Spin-polarized electrons in the n = 2 Landau level at ν = 1/4 with Rytova–Keldysh repulsion: bounds in the thermodynamic limit

Spin-polarized electrons are restricted to the n = 2 Landau level of the infinite plane, at filling ν = 1/4. In units of the magnetic length ℓ and e²/ℓ, the potential's Fourier transform is 2πf(q)/q with f = 1/(1 + 5 q), the level's form factor is F(q) exp(−q²/4) with F = 1 − q² + (1/8) q⁴, and a uniform background cancels the q = 0 term. Bound e, the least energy per particle of a translation-invariant state.

Bounds are rounded outwards (lower ones down, upper ones up). Gaps come from the printed numbers.

A full level has the exchange energy −X, with X = ½∫ f F² exp(−q²/2) dq ≈ 0.131734 (rounded up), and uniform Hartree–Fock has e₀ = −νX ≈ −0.03293. Fourier components b_G of the local filling add Σ b_G² U(G)/(2ν), where U is the direct minus the exchange potential. These periodic states (the crystals are triangular), averaged over translations, bound e from above. Each shows its first shells with |b_G| > 0.002, with U at the unrounded G, and r collects the other shells and the rounding.
Stripes of wave number 1, G ≈ 1.00, 2.00, 3.00: e₀ + 2·[2·0.225²·(−0.237) + 2·0.159²·(−0.214) + 2·0.075²·(−0.199) + r] ≤ −0.111, with r ≈ −0.002.
Electron crystal, G ≈ 1.35, 2.33, 2.69: e₀ + 2·[6·0.159²·(−0.226) + 6·0.064²·(−0.211) + 6·0.041²·(−0.205) + r] ≤ −0.11629, with r ≈ −0.00015.
Two-electron bubbles, G ≈ 0.95, 1.65, 1.90: e₀ + 2·[6·0.154²·(−0.235) + 6·0.041²·(−0.216) + 6·0.009²·(−0.214) + r] ≤ −0.11820, with r ≈ −0.006916.
Three-electron bubbles, G ≈ 0.78, 1.35, 1.56: e₀ + 2·[6·0.153²·(−0.207) + 6·0.037²·(−0.226) + 6·0.005²·(−0.218) + r] ≤ −0.110, with r ≈ −0.008.

The pair projector on relative angular momentum m has the Fourier transform 4π L_m(q²) exp(−q²/2), with Laguerre's L_m. A positive-definite interaction costs at least its Hartree energy less its self-energy, which for that projector is ν − (−1)^m per particle. Pairs with even m don't occur, so their energies can be changed freely, and the others can be lowered. So add any pair energies w_m with w_m ≤ 0 for odd m and P(q) = f F² + 2q Σ w_m L_m(q²) ≥ 0 for q ≥ 0. Then e ≥ −X − (3/4) Σ_even w_m + (5/4) Σ_odd w_m.
With w₀, …, w₆ = −0.0064, 0, −0.003, −0.0023, −0.0043, −0.0014, 0, Σ w_m L_m(x) = −0.0174 + 0.0371 x − 0.0497 x²/2! + 0.0335 x³/3! − 0.0113 x⁴/4! + 0.0014 x⁵/5!, at x = q². An exact root count shows P ≥ 0, with local minima of 0.00014 at q ≈ 1.09, 0.0018 at q ≈ 2.35 and 0.16 at q ≈ 3.53. So e ≥ −0.131734 + (−3/4)·(−0.0137) + (5/4)·(−0.0037) ≥ −0.12609.

The table gives nearly the best such bound, with w_m to six places, as more m are used, so its rows are separate certificates that can beat the more coarsely rounded working above. It also describes the dual optimum (uncertified): the rings where P = 0, which carry all its structure factor, and its pairs per particle in each channel, which would be 1/2 without correlations.
m ≤ | e ≥ | gap | first rings, q | pairs, m = 1, 3, … | time
0 | −0.13174 | 16% | – | – | 40 ms
2 | −0.13174 | 16% | – | – | 0.1 s
4 | −0.13174 | 16% | – | – | 0.1 s
6 | −0.12582 | 8.9% | 1.09, 2.35, 3.69 | 0.41, 0, 0 | 0.2 s
8 | −0.12487 | 7.8% | 1.12, 2.23, 3.33 | 0.31, 0, 0, 0 | 0.3 s
12 | −0.12484 | 7.8% | 1.14, 2.23, 3.30 | 0.29, 0, 0, 0 | 0.4 s
20 | −0.12482 | 7.8% | 1.14, 2.23, 3.14 | 0.29, 0, 0, 0 | 0.4 s
32 | −0.12482 | 7.8% | 1.13, 2.22, 2.99 | 0.30, 0, 0, 0 | 1 s
So −0.12482 ≤ e ≤ −0.11820, with the lower bound from the row m ≤ 20, whose own certificate isn't printed. Gaps are shares of e₀ − (−0.11820) = 0.08527, and include the trial state's error.

Other fillings, with m ≤ 20:
ν | e ≥ | e ≤ | best state tried
1/6 | −0.12241 | −0.11691 | electron crystal
1/3 | −0.12670 | −0.12002 | two-electron bubbles
2/5 | −0.12791 | −0.12070 | three-electron bubbles
1/2 | −0.12878 | −0.12185 | three-electron bubbles